A spin glass with unequal bonds on the kagome lattice, repeating every 18 sites

The infinite kagome lattice consists of the integer points (x, y) with x and y not both even, with metric R² = x² + xy + y². Spins σ = ±1 have H = −Σ J σσ′, with bonds on the pairs at R² = 1. The couplings have periods (6,0) and (0,4). A cell's sites are a (1,0), b (3,0), c (5,0), d (0,1), e (1,1), f (2,1), g (3,1), h (4,1), i (5,1), j (1,2), k (3,2), l (5,2), m (0,3), n (1,3), o (2,3), p (3,3), q (4,3), r (5,3). Two letters name a bond, which may cross into the next cell. Unless listed, J = 1.

Sample 1: J = −1 on ad, ch, dl, hi; J = 2 on an, de, di, hk, jn, lr; J = −3 on ej; J = 3 on cm, gh, gk, ko, lq, mn, mr, op, qr.
Sample 2: J = −1 on ae, fg, fj; J = −2 on bq, cr, gh, il; J = 2 on bp, ci, cm, dl, ef, lr, op, pq; J = −3 on ad, ko, no; J = 3 on ao, bf, bg, de, di, ej, gk, jm.
Sample 3: J = −1 on ae, de, fg, gk, jn, no; J = −2 on ej, gh; J = 2 on ao, bg, cm; J = 3 on ad, bp, di, fj, hk, ko.
Sample 4: J = −1 on ae, ch, cm, di, ef, jn, lr, no, op; J = −2 on ej; J = 2 on bg, bp, dl, hi, mn; J = 3 on ad, an, cr, gk, hk, jm, lq, qr.

Bound each sample's ground-state energy per cell, E₀, over all configurations of the infinite lattice.

Per cell, E = −S + 2W, where S is the sum of the strengths |J|, and W is that sum over the broken (positive) terms. A loop with a negative product of J is frustrated: it must break a bond. If such loops are weighted so that those through each term add to at most its strength, their total weight is at most W. Those tried here repeat no letter, and loops must close in the infinite lattice.

Sample 1 has S = 62. Its shortest candidates have 3 terms (ade, dil, efj), and the best weights give W ≥ 3. Breaking ad, dl, ef in every cell would pay for these, but gives bghcrq no break. Allowing up to 6, 7 terms (6, 27 candidates) gives 4, 5.
The certificate puts weight 1 on dil, adicmn, bghcrq, aejfbpo, efgkonj. So E₀ ≥ −62 + 2·5 = −52.
Setting σ = +1 only on d, e, i breaks ae, ch, ci, ef, il, so W = 5 and E₀ = −52. The shortest loops proved 60% of W. A ground state can break terms with spare strength only at zero density, and here these are an, cm, de, ej, gh, gk, hi, hk, jm, jn, ko, kp, lq, lr, mn, mr, op, pq, qr.

Sample 2 has S = 70. Its shortest candidates have 3 terms (ano, bfg, bpq, cmr, dil, efj, ghk, kop), and the best weights give W ≥ 10. Breaking an, bp, dl, fg, fj, hk, kp, mr in every cell would pay for these, but gives bghcrq no break. Allowing up to 6 terms (12 candidates) gives 11.
The certificate puts weight 2 on dil; 1 on ano, bfg, bpq, cmr, efj, ghk, kop, aefbpo, bghcrq. So E₀ ≥ −70 + 2·11 = −48.
Setting σ = +1 only on a, l, o, p, q, r breaks an, bp, dl, fg, fj, gh, kp, mr, so W = 11 and E₀ = −48. The shortest loops proved 91% of W. Strength is spare on ad, ao, bf, bg, ci, cm, de, di, ej, gk, hi, jm, jn, ko, lq, lr, mn, no, pq.

Sample 3 has S = 53. Its shortest candidates have 3 terms (ano, bfg, efj, jmn), and the best weights give W ≥ 4. Breaking an, bf, ef, jm in every cell would pay for these, but gives bghcrq no break. Allowing up to 6 terms (6 candidates) gives 5.
The certificate puts weight 1 on ano, bfg, efj, jmn, bghcrq. So E₀ ≥ −53 + 2·5 = −43.
Setting σ = +1 only on e, g breaks bg, ef, jn, no, so W = 5 and E₀ = −43. The shortest loops proved 80% of W. Strength is spare on ad, ae, ao, bp, ci, cm, de, di, dl, ej, fj, gh, gk, hi, hk, il, ko, kp, lq, lr, mr, op, pq.

Sample 4 has S = 58. Its shortest candidates have 3 terms (ade, ano, chi, cmr, dil, jmn, kop, lqr), and the best weights give W ≥ 8.
The certificate puts weight 1 on ade, ano, chi, cmr, dil, jmn, kop, lqr. So E₀ ≥ −58 + 2·8 = −42.
Setting σ = +1 only on e breaks ch, cm, de, di, jn, lr, no, op, so W = 8 and E₀ = −42. Strength is spare on ad, an, bf, bg, bp, bq, cr, dl, ef, ej, fg, fj, gh, gk, hi, hk, jm, lq, mn, pq, qr.

All this took 0.3 s, with the cell's loops already listed.